Is there a bond in the 3dπ state of BHe⁶⁺?

An electron in ℝ³ has H = −½Δ − 5/r_A − 2/r_B in atomic units, with A and B fixed R apart. In ξ = (r_A+r_B)/R and η = (r_B−r_A)/R, the level that becomes 3d in the united atom, 3dπ, has axial angular momentum m = 1, no node in ξ and one node in η. With its energy E(R), does W = E + 10/R have a well, or dip under its limit at infinite R?

Bounds are rounded outwards (lower ones down, upper ones up), with distances after "good to" rounded up. The percentage and the limit on t come from the printed numbers, and are rounded down.

2pπ and 3dπ never cross, so at large R they end at −25/8 (n = 2 on A) and −25/18 (n = 3 on A), 3dπ with parabolic numbers n₁ = 0, n₂ = 1. There W ≈ −25/18 + 8/R − 9/(5R²) + 18/(25R³) (uncertified), which repels at long range through the charges 2 and 4 of the fragments.

With E = −2p²/R², 2r_Ar_B(H−E) is the sum of X = −∂(ξ²−1)∂ + 1/(ξ²−1) + p²(ξ²−1) − 7Rξ on ξ > 1 and Y = −∂(1−η²)∂ + 1/(1−η²) + p²(1−η²) − 3Rη on |η| < 1. X's lowest eigenvalue α and Y's second β grow with p and cancel at the level, so 3dπ lies above a trial energy exactly when α + β > 0 there. On Laguerre and Legendre series, X and Y are diagonal plus a sum of squares. Dropping the squares beyond a cut gives exact floors under α and β, and zeroing the coefficients beyond it gives ceilings. At R = 33.4, cuts at N Laguerre and L Legendre terms give:
N | L | W ≥ | W ≤ | above −25/18?
2 | 11 | −3.379 | −0.841 | undecided
2 | 13 | −1.574 | −0.990 | undecided
2 | 15 | −1.456 | −1.086 | undecided
2 | 17 | −1.249 | −1.132 | yes
2 | 19 | −1.167 | −1.147 | yes
2 | 21 | −1.153 | −1.150 | yes

By the virial theorem the product RE falls as R grows, with slope −⟨−½Δ⟩. So a floor under E at R keeps W ≥ −25/18 inwards as far as (RE + 10)/(−25/18). From R = 50:
E(50) ≥ −1.43, so RW ≥ 50×(−1.43) + 10 = −61.5, good to 44.3.
E(44.3) ≥ −1.44, so RW ≥ 44.3×(−1.44) + 10 = −53.792, good to 38.8.
E(38.8) ≥ −1.45, so RW ≥ 38.8×(−1.45) + 10 = −46.26, good to 33.4.
E(33.4) ≥ −1.46, so RW ≥ 33.4×(−1.46) + 10 = −38.764, good to 28.
E(28) ≥ −1.47, so RW ≥ 28×(−1.47) + 10 = −31.16, good to 22.5.
E(22.5) ≥ −1.49, so RW ≥ 22.5×(−1.49) + 10 = −23.525, good to 17.
E(17) ≥ −1.52, so RW ≥ 17×(−1.52) + 10 = −15.84, good to 11.5.
E(11.5) ≥ −1.58, so RW ≥ 11.5×(−1.58) + 10 = −8.17, good to 5.9.
E(5.9) ≥ −1.78, so RW ≥ 5.9×(−1.78) + 10 = −0.502, good to 0.4.
E(0.4) ≥ −2.75, so RW ≥ 0.4×(−2.75) + 10 = 8.9, which isn't negative.
These 10 steps (80 ms) prove W ≥ −25/18 for all R ≤ 50. They exclude neither a well above −25/18 nor one beyond 50. The 8/R alone would allow steps of 8/(25/18) ≈ 5.76; the first is 5.7, and the shortest but the last 5.4.

At R = 33.4, E ≤ −1.4503 lies at least 0.0614 under −25/18, which is at least 20.5% of the repulsion 10/33.4. Multiplying both charges by t and dividing R by t multiplies E by t² and the repulsion by t³, so 3dπ would dip under its limit for t < 0.205.